Is there a gap in a four-state chain with the move 03 ↔ 12?

Each site of an infinite chain has the states |0⟩, |1⟩, |2⟩, |3⟩, and H = Σhᵢ, where hᵢ acts on 2 consecutive sites as P₁ + (1/2)P₂, with orthogonal projectors on
P₁: |03⟩ − |12⟩
P₂: the span of |02⟩, |10⟩, |30⟩
Bound Δ, the infimum of the positive spectrum over all finite defects and domain walls between zero-energy states.

All bounds are rounded outwards (lower ones down, upper ones up). The percentage width comes from the printed bounds.

The moves conserve the counts N(1) − N(2) and N(1) + N(3). Up to period 3, the repeating patterns on which no term acts are 0, 1, 2, 3, 13, 23, 113, 132, 133, 223 and 233.

Upper bounds. H maps a finite defect in such patterns only to other shapes and positions of it, and any positive level among these is at least Δ. A search of thousands of defects for low levels gave these examples:
- …000 333… and …000 12 333… form a closed class, which stays in place. On it 2H = [[1,−1], [−1,1]]. Here there is 1 zero mode, and the next level is 1.
- …111 222… and …111 03 222… form a closed class, which stays in place. On it 2H = [[1,−1], [−1,2]]. Here the lowest level is (3 − √5)/4 ≤ 0.1910.
- …000 31 222…, …000 121 222…, …000 303 222… and …000 1203 222… form a closed class, which stays in place. On it 2H = [[2,−1,−1,0], [−1,2,0,−1], [−1,0,3,−1], [0,−1,−1,2]]. Here the lowest level is at most 0.0931968, a root of 4x³ − 14x² + 12x − 1.

On 3 sites, h₁+h₂ splits the strings on which it acts into connected classes:
002 (and 16 more with this spectrum): 1/2
003 012 (and 4 more with this spectrum): [[1,−1], [−1,1]]/2, eigenvalues 0, 1
030 120 (and 2 more with this spectrum): [[2,−1], [−1,1]]/2, characteristic polynomial 4x² − 6x + 1, eigenvalues (3 − √5)/4, (3 + √5)/4
102 (and 1 more with this spectrum): 1

Lower bounds. Let εₘ be the least nonzero level of m consecutive terms with open ends. Terms more than 1 apart commute, so their products are ≥ 0, and ‖h‖ ≤ 1. Squaring the block and adding its translates, as Knabe did, then gives Δ ≥ (mεₘ − 1)/(m − 1), which no length below makes positive. More flexibly, a semidefinite program makes Σᵢⱼhᵢhⱼ/(m − |i − j|) − γΣhᵢ/m + Y⊗1 − 1⊗Y ≥ 0 on the block, where Y acts on the excited states of m − 1 terms, within each class of strings that they connect. Over all translates Y cancels and only distant products are missing, so H² ≥ γH and Δ ≥ γ.
m | largest matrix | εₘ ≥ | in the class of | unknowns in Y | γ | seconds
2 | 2 | 0.1909 | 030 | 4 | fails (≈ −0.28) | 0.01
3 | 4 | 0.0931 | 0303 | 33 | none | 0.05
4 | 4 | 0.0931 | 00303 | 191 | 0.0721 | 2
5 | 8 | 0.0931 | 000303 | 965 | 0.0931967 | 8

What mattered at m = 5. Each version of that inequality is limited by a worst block state (uncertified), whose products at distance 0, 1, … add up to about the best γ, in units of its energy. With Y = 0 it has 7, 38, 32, 20, 3% of its energy on successive terms (averaged over degenerate states), whereas Y forces equal shares.
version | % of its energy in the leading parts of h | products by distance | γ
Y = 0 | P₂: 70, P₁: 30 | 0.649, −0.738, 0.063, ≈0, ≈0 | none
no products beyond distance 1 | P₂: 67, P₁: 33 | 0.667, −0.772 | none
full | P₂: 73, P₁: 27 | 0.6358, −0.5927, 0.0501, ≈0, ≈0 | 0.0931967

So 0.0931967 ≤ Δ ≤ 0.0931968, a width of under 0.001% of the upper bound.